Three-index conditions on a few orbitals: triplet NiN⁺, (14e, 10o)

The bond length is set to 1.59 Å. H is the Coulomb Hamiltonian of 14 electrons in the 10 natural orbitals of a ³B₁ CASSCF/cc-pVDZ solution, with 10 inner orbitals (6 a₁, 2 b₁, 2 b₂) kept full. This finite model is defined by its integrals in double precision, and its lower bounds say nothing about the continuum.

Orbitals (C2v labels; main atomic weights):
1 (a₁): nonbonding; Ni 3d 81%, N 2s 16%
2 (a₁): mainly s; N 2s 76%, Ni 3d 20%
3 (a₂): Ni 3dδ
4 (b₁): π; Ni 3d 81%, N 2p 19%
5 (a₁): σ; Ni 3d 62%, N 2p 33%
6 (b₂): π; Ni 3d 65%, N 2p 35%
7 (a₁): σ*; N 2p 56%, Ni 3d 30%
8 (b₁): π*; N 2p 80%, Ni 3d 19%
9 (b₂): π*; N 2p 63%, Ni 3d 35%
10 (a₁): σ*; Ni 4s 57%, N 2p 8%, non-valence 29%

The determinant Φ with occupations |2222221100⟩ and unpaired spins up lies at −1560.7283 hartree. E is H's lowest triplet eigenvalue, in millihartree (mEh) from there, and −E will be called the correlation energy. On which orbitals must T1 and T2′ be imposed to mend the DQG lower bound?

Energy bounds are rounded outwards (lower ones down, upper ones up). The gaps and percentages that follow come from the printed numbers.

⟨H⟩ is linear in the one- and two-electron density matrices (the moments), so its minimum under conditions that every state obeys is a lower bound, here certified in interval arithmetic. The minimizing moments are called the optimum. With annihilators a, occupations n = a†a and their total N, ⟨B†B⟩ ≥ 0 for any linear combination B of monomials aa (D), a†a† (Q) or a†a (G). For aaa (T1) or a†aa (T2), the three-electron terms cancel in ⟨B†B + BB†⟩ ≥ 0. T2′ is ⟨B†B + CC†⟩ ≥ 0, where C is of type a†aa and B adds single annihilators to it. The moments are averaged over the triplet (Ψ's below, too), and obey the sum rules ⟨S²⟩ = 2 and ⟨X(N − 14)⟩ = 0 for X = 1 or a†a.

Full CI (1,740 ³B₁ functions) gives a state Ψ with the leading weights |2222221100⟩ 0.789, |2222201120⟩ 0.058, |2222112110⟩ 0.032, |2221211210⟩ 0.027, |2221122200⟩ 0.017, |2222211110⟩ 0.011 and occupations 1.994, 1.989, 1.988, 1.926, 1.895, 1.762, 1.078, 1.067, 0.259, 0.043. Another triplet lies only about 21 mEh higher, so an optimum may resemble a mixture of states more than Ψ. Ψ proves E ≤ −260.98 and is numerically exact, so a lower bound's gap to that is its own slack. DQG gives E ≥ −316.8 in 0.4 s, a gap of 55.82 mEh, or 21% of the correlation energy.

Restricted to k orbitals, T1 and T2′ are matrices with one row for each operator, or k(2k² − k + 1) spin-adapted rows. The DQG optimum, with (uncertified) occupations 1.984, 1.983, 1.971, 1.801, 1.877, 1.769, 1.258, 0.760, 0.534, 0.062, violates them by over 10⁻⁵ on 7 of the 45 pairs, 57 of the 120 triples and 167 of the 210 quadruples of orbitals. An eigenvalue is the least value of a condition's mean square over B with coefficients of norm 1. Each line below adds the conditions on one of the most violated sets to DQG, or on all sets of a size at once, as separate matrices.
orbitals | rows | lowest eigenvalue | E ≥ | DQG gap closed
{4,8} | 14 | −0.057 | −316.1 | 1.3%
{6,9} | 14 | −0.053 | −315.8 | 1.8%
{4,8,9} | 48 | −0.058 | −316.0 | 1.4%
{2,4,8} | 48 | −0.057 | −316.1 | 1.3%
{4,5,8} | 48 | −0.057 | −316.1 | 1.3%
{4,6,8,9} | 116 | −0.059 | −312.0 | 8.6%
{2,4,8,9} | 116 | −0.058 | −315.9 | 1.6%
{4,5,8,9} | 116 | −0.058 | −315.9 | 1.6%
{4,8,9,10} | 116 | −0.058 | −315.7 | 2.0%
all pairs | 630 | – | −314.4 | 4.3%
all triples | 5760 | – | −311.6 | 9.3%

Now grow the best of those quadruples, 4, 6 [π] and 8, 9 [π*], by adding each time the orbital that exposes the lowest eigenvalue. The DQG optimum violates T1 on the set. For B = a₈↓a₈↑a₄↑ (braces are anticommutators), {B†, B} = n₄↑n₈↑n₈↓ + (1−n₄↑)(1−n₈↑)(1−n₈↓) = 1 − n₄↑ − n₈↑ − n₈↓ + n₄↑n₈↑ + n₄↑n₈↓ + n₈↑n₈↓ has the mean 0.037 in Ψ, but −0.056 in that optimum.
The DQG optimum violates T2′ on the set. Take B₁ = a†₆↓a₈↑a₄↓ and B₂ = a†₉↓a₈↓a₈↑.
rounded mean of | Ψ | DQG
{B₁†, B₁} = n₄↓(1−n₆↓)n₈↑ + (1−n₄↓)n₆↓(1−n₈↑) = n₆↓ − n₄↓n₆↓ + n₄↓n₈↑ − n₆↓n₈↑ | 0.062 | 0.086
{B₂†, B₂} = n₈↑n₈↓(1−n₉↓) + (1−n₈↑)(1−n₈↓)n₉↓ | 0.043 | 0.026
{B₁†, B₂} = −[n₈↑ + (1−n₈↑)]a†₄↓a†₉↓a₈↓a₆↓ = −a†₄↓a†₉↓a₈↓a₆↓ | 0.027 | 0.062
In the last column the cross term's size exceeds the Cauchy–Schwarz limit √(0.086×0.026) = 0.047. For B = B₁ − 2B₂, ⟨B†B + BB†⟩ = 0.086 + 4×0.026 − 4×0.062 = −0.058, against 0.126 in Ψ. With 116 rows on {4,6,8,9} (0.4 s), E ≥ −312.0: 8.6% of the DQG gap is closed.

Adding orbital 1, 2, 3, 5, 7 or 10 would expose an eigenvalue of −0.00045, −0.0029, −0.0017, −0.023, −0.037 or −0.010, so 7 [σ*] is next. The previous optimum violates T1 on the enlarged set. Take B₁ = a₆↑a₄↓a₄↑, B₂ = a₇↓a₇↑a₆↑, B₃ = a₉↑a₆↓a₆↑ and B₄ = a₉↓a₉↑a₆↑.
rounded mean of | Ψ | optimum
{B₁†, B₁} = n₄↑n₄↓n₆↑ + (1−n₄↑)(1−n₄↓)(1−n₆↑) = 1 − n₄↑ − n₄↓ − n₆↑ + n₄↑n₄↓ + n₄↑n₆↑ + n₄↓n₆↑ | 0.83708 | 0.77655
{B₂†, B₂} = n₆↑n₇↑n₇↓ + (1−n₆↑)(1−n₇↑)(1−n₇↓) | 0.04918 | 0.17890
{B₃†, B₃} = n₆↑n₆↓n₉↑ + (1−n₆↑)(1−n₆↓)(1−n₉↑) | 0.00960 | 0.09665
{B₄†, B₄} = n₆↑n₉↑n₉↓ + (1−n₆↑)(1−n₉↑)(1−n₉↓) | 0.00705 | 0.00171
{B₁†, B₂} = [n₆↑ + (1−n₆↑)]a†₄↑a†₄↓a₇↓a₇↑ = a†₄↑a†₄↓a₇↓a₇↑ | −0.00046 | −0.00272
{B₁†, B₃} = [n₆↑ + (1−n₆↑)]a†₄↑a†₄↓a₉↑a₆↓ = a†₄↑a†₄↓a₉↑a₆↓ | −0.00171 | 0.00015
{B₁†, B₄} = [n₆↑ + (1−n₆↑)]a†₄↑a†₄↓a₉↓a₉↑ = a†₄↑a†₄↓a₉↓a₉↑ | −0.02165 | −0.01179
{B₂†, B₃} = [n₆↑ + (1−n₆↑)]a†₇↑a†₇↓a₉↑a₆↓ = a†₇↑a†₇↓a₉↑a₆↓ | 0.00049 | −0.00129
{B₂†, B₄} = [n₆↑ + (1−n₆↑)]a†₇↑a†₇↓a₉↓a₉↑ = a†₇↑a†₇↓a₉↓a₉↑ | 0.00151 | −0.00762
{B₃†, B₄} = −[n₆↑n₉↑ − (1−n₆↑)(1−n₉↑)]a†₆↓a₉↓ = (1 − n₆↑ − n₉↑)a†₆↓a₉↓ | 0.00166 | 0.01147
For B = B₁ + 2B₂ − 5B₃ + 43B₄, the last column gives ⟨B†B + BB†⟩ = 0.77655 + 4×0.17890 + 25×0.09665 + 1849×0.00171 − 4×0.00272 − 10×0.00015 − 86×0.01179 + 20×0.00129 − 172×0.00762 − 430×0.01147 = −0.17307, against 11.99873 in Ψ.
The previous optimum violates T2′ on the enlarged set. Take B₁ = n₆↑a₇↑, B₂ = n₆↓a₇↑ and B₃ = a†₆↓a₇↓a₆↑.
rounded mean of | Ψ | optimum
{B₁†, B₁} = n₆↑n₇↑ + n₆↑(1−n₇↑) = n₆↑ | 0.881 | 0.879
{B₂†, B₂} = n₆↓n₇↑ + n₆↓(1−n₇↑) | 0.881 | 0.879
{B₃†, B₃} = n₆↑(1−n₆↓)n₇↓ + (1−n₆↑)n₆↓(1−n₇↓) | 0.043 | 0.016
{B₁†, B₂} = n₆↑n₆↓n₇↑ + n₆↑n₆↓(1−n₇↑) = n₆↑n₆↓ | 0.837 | 0.836
{B₁†, B₃} = −a†₆↓a₇↓a₆↑a†₆↑a†₇↑a₆↑ = a†₆↓a†₇↑a₇↓a₆↑ | 0.001 | 0.027
{B₂†, B₃} = −a†₆↓a†₇↑a₆↓a†₆↓a₇↓a₆↑ = −a†₆↓a†₇↑a₇↓a₆↑ | −0.001 | −0.027
For B = B₁ − B₂ − 2B₃, the last column gives ⟨B†B + BB†⟩ = 0.879 + 0.879 + 4×0.016 − 2×0.836 − 4×0.027 − 4×0.027 = −0.066, against 0.252 in Ψ. With 230 rows on {4,6,7,8,9} (0.4 s), E ≥ −311.4: 9.7% of the DQG gap is closed.

Adding orbital 1, 2, 3, 5 or 10 would expose an eigenvalue of −0.0025, −0.0039, −0.0056, −0.032 or −0.011, so 5 [σ] is next. The previous optimum violates T1 on the enlarged set. Take B₁ = a₆↑a₅↓a₅↑, B₂ = a₉↑a₆↓a₆↑ and B₃ = a₉↓a₉↑a₆↑.
rounded mean of | Ψ | optimum
{B₁†, B₁} = n₅↑n₅↓n₆↑ + (1−n₅↑)(1−n₅↓)(1−n₆↑) = 1 − n₅↑ − n₅↓ − n₆↑ + n₅↑n₅↓ + n₅↑n₆↑ + n₅↓n₆↑ | 0.83170 | 0.80601
{B₂†, B₂} = n₆↑n₆↓n₉↑ + (1−n₆↑)(1−n₆↓)(1−n₉↑) | 0.00960 | 0.09722
{B₃†, B₃} = n₆↑n₉↑n₉↓ + (1−n₆↑)(1−n₉↑)(1−n₉↓) | 0.00705 | 0.00212
{B₁†, B₂} = [n₆↑ + (1−n₆↑)]a†₅↑a†₅↓a₉↑a₆↓ = a†₅↑a†₅↓a₉↑a₆↓ | −0.00094 | 0.00077
{B₁†, B₃} = [n₆↑ + (1−n₆↑)]a†₅↑a†₅↓a₉↓a₉↑ = a†₅↑a†₅↓a₉↓a₉↑ | −0.02424 | −0.02188
{B₂†, B₃} = −[n₆↑n₉↑ − (1−n₆↑)(1−n₉↑)]a†₆↓a₉↓ = (1 − n₆↑ − n₉↑)a†₆↓a₉↓ | 0.00166 | 0.01280
For B = B₁ − 4B₂ + 29B₃, the last column gives ⟨B†B + BB†⟩ = 0.80601 + 16×0.09722 + 841×0.00212 − 8×0.00077 − 58×0.02188 − 232×0.01280 = −0.10035, against 5.13083 in Ψ.
The previous optimum violates T2′ on the enlarged set. Take B₁ = a†₅↑a₉↑a₆↑ and B₂ = a†₅↓a₉↓a₆↑.
rounded mean of | Ψ | optimum
{B₁†, B₁} = (1−n₅↑)n₆↑n₉↑ + n₅↑(1−n₆↑)(1−n₉↑) = n₅↑ − n₅↑n₆↑ − n₅↑n₉↑ + n₆↑n₉↑ | 0.012 | 0.016
{B₂†, B₂} = (1−n₅↓)n₆↑n₉↓ + n₅↓(1−n₆↑)(1−n₉↓) | 0.029 | 0.000
{B₁†, B₂} = −[n₆↑ + (1−n₆↑)]a†₅↓a†₉↑a₉↓a₅↑ = −a†₅↓a†₉↑a₉↓a₅↑ | −0.006 | −0.020
In the last column B₂ has a mean square of about zero, which by Cauchy–Schwarz leaves no room for such a cross term. For B = B₁ + B₂, ⟨B†B + BB†⟩ = 0.016 + 0.000 − 2×0.020 = −0.024, against 0.029 in Ψ. With 402 rows on {4,5,6,7,8,9} (0.5 s), E ≥ −307.8: 16% of the DQG gap is closed.

Adding orbital 1, 2, 3 or 10 would expose an eigenvalue of −0.0034, −0.0085, −0.011 or −0.023, so 10 [σ*] is next. With 644 rows on {4,5,6,7,8,9,10} (0.8 s), E ≥ −302.4: 26% of the DQG gap is closed.

Adding orbital 1, 2 or 3 would expose an eigenvalue of −0.0082, −0.015 or −0.015, so 2 [mainly s] is next. With 968 rows on {2,4,5,6,7,8,9,10} (1.8 s), E ≥ −296.2: 37% of the DQG gap is closed.

Adding orbital 1 or 3 would expose an eigenvalue of −0.015 or −0.019, so 3 [Ni 3dδ] is next. With 1,386 rows on {2,3,4,5,6,7,8,9,10} (3.6 s), E ≥ −291.2: 46% of the DQG gap is closed.

Orbital 1 [nonbonding] comes last. With 1,910 rows on {1,2,3,4,5,6,7,8,9,10} (7.2 s), E ≥ −278.50: 69% of the DQG gap is closed, and 17.52 mEh (6.7% of the correlation energy) is left.

So 8 of the 10 orbitals, with 51% of the rows, bring 54% of what all 10 gain.